A sum of squares for two coupled anharmonic coordinates

(a) A particle in two dimensions has H = −∇² + V with V = x⁴ + y⁴/2 + 2xy (ħ²/2m = 1). E₀ is its lowest energy. Enclose E₀ between a sum of squares and a Gaussian.
(b) As in (a), with V = x⁴ + y⁴ + 2xy.
(c) As in (a), with V = x⁴ + 9y⁴ + 2xy.

Bounds are rounded outwards (lower ones down, upper ones up). Gaps and percentages come from the rounded numbers as printed.

(a) For any real vector field W, H = ΣAᵢ†Aᵢ + U with Aᵢ = ∂ᵢ + Wᵢ and U = V + div W − |W|². So E₀ ≥ min U.

W = (x/2, y/2) has div W = 1 and |W|² = x²/4 + y²/4, so
  U = x⁴ + y⁴/2 − x²/4 + 2xy − y²/4 + 1
    = (x² − 5/8)² + (1/2)(y² − 5/4)² + (x + y)² − 11/64
and E₀ ≥ −11/64 > −0.18.

W = (5x/4 + y/2, x/2 + 3y/4) has div W = 2 and |W|² = 29x²/16 + 2xy + 13y²/16, so
  U = x⁴ + y⁴/2 − 29x²/16 − 13y²/16 + 2
    = (x² − 29/32)² + (1/2)(y² − 13/16)² + 869/1024
and E₀ ≥ 869/1024 > 0.84.

Upper bound. Let ψ² be Gaussian with covariance C = [[α, κ], [κ, β]] and mean 0, so that its kinetic energy is tr C⁻¹/4. Here ⟨V⟩ = 3α² + 3β²/2 + 2κ. With α = 2/5, β = 2/5 and κ = −1/10, E₀ ≤ (2/3 + 2/3) + (12/25 + 6/25 − 1/5) = 139/75 < 1.86.

So 0.84 ≤ E₀ ≤ 1.86, a gap of 41% of the zero-point energy (2.46). Numerically (uncertified) E₀ ≈ 1.757. On the same scale the lower bounds −0.18 and 0.84 miss it by 79% and 37%, and the upper by 4.2%.

(b) W = (x/2, y/2) has div W = 1 and |W|² = x²/4 + y²/4, so
  U = x⁴ + y⁴ − x²/4 + 2xy − y²/4 + 1
    = (x² − 5/8)² + (y² − 5/8)² + (x + y)² + 7/32
and E₀ ≥ 7/32 > 0.21.

W = (x + y/2, x/2 + y) has div W = 2 and |W|² = 5x²/4 + 2xy + 5y²/4, so
  U = x⁴ + y⁴ − 5x²/4 − 5y²/4 + 2
    = (x² − 5/8)² + (y² − 5/8)² + 39/32
and E₀ ≥ 39/32 > 1.21.

Upper bound. Here ⟨V⟩ = 3α² + 3β² + 2κ. With α = 1/3, β = 1/3 and κ = −1/12, E₀ ≤ (4/5 + 4/5) + (1/3 + 1/3 − 1/6) = 21/10 = 2.1.

So 1.21 ≤ E₀ ≤ 2.10, a gap of 35% of the zero-point energy (2.52). Numerically (uncertified) E₀ ≈ 2.021. On the same scale the lower bounds 0.21 and 1.21 miss it by 72% and 32%, and the upper by 3.1%.

(c) W = (x, y) has div W = 2 and |W|² = x² + y², so
  U = x⁴ + 9y⁴ − x² + 2xy − y² + 2
    = (x² − y² − 1/2)² + 8(y² − 1/8)² + 2(xy + 1/2)² + 9/8
and E₀ ≥ 9/8 > 1.12.

W = (x, 2y) has div W = 3 and |W|² = x² + 4y², so
  U = x⁴ + 9y⁴ − x² + 2xy − 4y² + 3
    = (x² − y² − 1/2)² + 8(y² − 5/16)² + 2(xy + 1/2)² + 47/32
and E₀ ≥ 47/32 > 1.46.

W = (x + y/3, x/3 + 2y) has div W = 3 and |W|² = 10x²/9 + 2xy + 37y²/9, so
  U = x⁴ + 9y⁴ − 10x²/9 − 37y²/9 + 3
    = (x² − 5/9)² + 9(y² − 37/162)² + 6479/2916
and E₀ ≥ 6479/2916 > 2.22.

Upper bound. Here ⟨V⟩ = 3α² + 27β² + 2κ. With α = 1/3, β = 1/6 and κ = 0, E₀ ≤ (3/4 + 3/2) + (1/3 + 3/4) = 10/3 < 3.34.

So 2.22 ≤ E₀ ≤ 3.34, a gap of 33% of the zero-point energy (3.40). Numerically (uncertified) E₀ ≈ 3.236. On the same scale the lower bounds 1.12, 1.46 and 2.22 miss it by 62%, 52% and 30%, and the upper by 3.1%.